Lehmann's bounds on four ¹Σ⁺ levels of BHeH⁶⁺ (line with spacings R and 3R/2, R = 1 bohr)

Two electrons move in the continuum around fixed nuclei: B, H and He lie on a line in that order, with spacings R and 3R/2, where R = 1. In atomic units Ĥ = h₁ + h₂ + 1/r₁₂, with h = −∇²/2 − 5/r_B − 1/r_H − 2/r_He. Energies omit the nuclear repulsion, 5/1 + 2/1.5 + 10/2.5 ≈ 10.333. The point group is C∞v, of whose rotations about the z axis only multiples of 45° are used to sort the states. In the sector ¹Σ⁺ (totally symmetric), the levels are E₀ ≤ E₁ ≤ …, with each multiplet counted once. Enclose the lowest few together.

Energy bounds are rounded outwards (lower ones and ρ down, upper ones up), and certified gaps are rounded up. Heights above E₀ and their percentages come from the printed bounds.

The states of h below −2.06 are counted by the eigenvalues above 1 of its Birman–Schwinger kernel. Expanding that in 1518 Sturmians, with a bound on the rest, shows that eigenvalue number 19 is at most 0.951, so there are only 18: 8×σ + 4×π + δ. Gaussian orbitals |i⟩ approximate those, and 7×σ + 3×π + δ more allow for correlation. Bounds on their residuals prove h ≥ Σ eᵢ|i⟩⟨i| − 2.06(1 − P), where P projects on all 33. These are the main ones used below, with their radius about the centre of charge, their mean inverse distance from each kind of centre (which shows where they sit) and their e:

orbital | √⟨r²⟩ | ⟨1/r_B⟩ | ⟨1/r_H⟩ | ⟨1/r_He⟩ | e
1σ | 0.817 | 5.00 | 1.01 | 0.40 | −14.310
2σ | 0.881 | 1.19 | 1.76 | 0.66 | −5.807
3σ | 1.73 | 0.59 | 0.79 | 1.88 | −4.611
4σ | 1.6 | 1.30 | 0.63 | 0.37 | −4.386
5σ | 1.7 | 0.77 | 0.96 | 0.66 | −2.934
6σ | 1.9 | 0.68 | 0.72 | 0.73 | −2.742
7σ | 2.9 | 0.60 | 0.42 | 0.29 | −2.253

Without repulsion a configuration has its bare energy, the sum of its e. A state with an electron outside P is only known to lie above −14.310 − 2.06 = −16.370, a ceiling on every bound from these orbitals. Bazley's projection restores part of the repulsion: by Cauchy–Schwarz, 1/r₁₂ is at least the operator that is (Q r₁₂ Q)⁻¹ on a set Q of configurations and 0 elsewhere, so that replacement lowers every level.

Alone in Q, a configuration is lifted by 1/⟨r₁₂⟩, which is less than its true ⟨1/r₁₂⟩, while the others stay at their bare energies. The lowest few are:

sector | configuration | bare | ⟨r₁₂⟩ | bare + 1/⟨r₁₂⟩ | ⟨1/r₁₂⟩
¹Σ⁺ | (1σ)² | −14.310 − 14.310 = −28.620 | 0.4381 | −26.34 | 3.12
¹Σ⁺ | 1σ 2σ | −14.310 − 5.807 = −20.117 | 1.147 | −19.25 | 1.19
¹Σ⁺ | 1σ 3σ | −14.310 − 4.611 = −18.921 | 2.244 | −18.48 | 0.598
¹Σ⁺ | 1σ 4σ | −14.310 − 4.386 = −18.696 | 1.142 | −17.82 | 1.24
¹Σ⁺ | 1σ 5σ | −14.310 − 2.934 = −17.244 | 1.719 | −16.66 | 0.776
¹Σ⁺ | 1σ 6σ | −14.310 − 2.742 = −17.052 | 2.147 | −16.59 | 0.664
¹Σ⁺ | 1σ 7σ | −14.310 − 2.253 = −16.563 | 2.372 | −16.14 | 0.593

That projection supplies a ρ ≤ Eₙ. Take the lowest n Ritz functions ψ of K correlated Gaussians, with upper bounds λ and residuals r = (Ĥ − λ)ψ. If their matrix of (Ĥ − x)(Ĥ − ρ) has k negative eigenvalues, then at least k levels lie between x and ρ, so Eₙ₋ₖ > x. That is Lehmann's bound. Even with half its kinetic energy, h is certified to stay above −30. So with T the electrons' kinetic energy and any s > 0, Ĥ + c ≥ (T + s)/2 for c = 60 + s/2. Dividing the product by Ĥ + c gives a weighted bound, in which (ρ + c)μ takes the place of ‖r‖² when x is near λ, for a certified μ ≥ 2⟨r|(T + s)⁻¹|r⟩. For comparison, "one by one" estimates the gap from applying that to single functions from the top down, each taking as its ρ the better of the result for the level above and Bazley's bound on it.

¹Σ⁺ has 15·16/2 (σ⊗σ) + 7·8/2 (π⊗π) + 2·3/2 (δ⊗δ) = 151 configurations. With Q made from the lowest orbitals:

orbitals | size of Q | E₀ ≥ | E₁ ≥ | E₂ ≥ | E₃ ≥ | E₄ ≥
1 | 1 | −26.338 | −20.117 | −18.921 | −18.696 | −17.244
2 | 3 | −26.312 | −19.228 | −18.921 | −18.696 | −17.244
4 | 4 | −26.306 | −19.226 | −18.921 | −18.696 | −17.244
5 | 7 | −26.301 | −19.202 | −18.696 | −18.402 | −17.244
8 | 13 | −26.255 | −19.200 | −18.405 | −17.758 | −17.244
12 | 25 | −26.241 | −19.179 | −18.367 | −17.752 | −16.634
18 | 47 | −26.228 | −19.176 | −18.362 | −17.717 | −16.629
25 | 84 | −26.157 | −19.152 | −18.340 | −17.659 | −16.600
33 | 151 | −25.862 | −19.109 | −18.306 | −17.586 | −16.584

Take n = 4, ρ = −16.584, s = 20 and c = 70. In brackets is each Ritz value's gap to its weighted lower bound, with both rounded outwards:

K | λ₀ | λ₁ | λ₂ | λ₃ | seconds
8 | −25.177 (25.797) | −18.519 (24.581) | −17.602 (17.610) | −17.066 (13.240) | 0.5
16 | −25.546 (2.161) | −18.906 (8.254) | −18.081 (7.090) | −17.452 (5.916) | 1
32 | −25.636 (0.214) | −19.055 (1.180) | −18.247 (1.448) | −17.531 (1.596) | 1.8
64 | −25.648 (0.030) | −19.081 (0.159) | −18.277 (0.294) | −17.549 (0.257) | 4.8
128 | −25.6500 (0.0024) | −19.085 (0.017) | −18.282 (0.031) | −17.551 (0.030) | 15
256 | −25.65014 (0.00029) | −19.0855 (0.0019) | −18.2824 (0.0038) | −17.5521 (0.0041) | 54

At K = 256, the certified gaps compare with the estimates from the matrix's diagonal alone:

level | ‖r‖²/(ρ − λ) | unweighted gap | μ(ρ + c)/(ρ − λ) | weighted gap | one by one
E₀ | 5.96/9.06614 ≈ 0.66 | 0.68 | 4.71×10⁻⁵·53.416/9.06614 ≈ 0.00028 | 0.00029 | 0.00037
E₁ | 5.57/2.5015 ≈ 2.2 | 3.6 | 8.54×10⁻⁵·53.416/2.5015 ≈ 0.0018 | 0.0019 | 0.0056
E₂ | 6.40/1.6984 ≈ 3.8 | 3.9 | 0.000116·53.416/1.6984 ≈ 0.0036 | 0.0038 | 0.0084
E₃ | 4.98/0.9681 ≈ 5.1 | 3.7 | 7.29×10⁻⁵·53.416/0.9681 ≈ 0.0040 | 0.0041 | 0.0040

level | leading configurations (uncertified) | best enclosure | height above E₀
E₀ | (1σ)² 98% | [−25.65043, −25.65014] | —
E₁ | 1σ 2σ 86%, 1σ 3σ 12% | [−19.0874, −19.0855] | [6.56274, 6.56493] (±0.017%)
E₂ | 1σ 3σ 83%, 1σ 2σ 11% | [−18.2862, −18.2824] | [7.36394, 7.36803] (±0.028%)
E₃ | 1σ 4σ 93% | [−17.5562, −17.5521] | [8.09394, 8.09833] (±0.027%)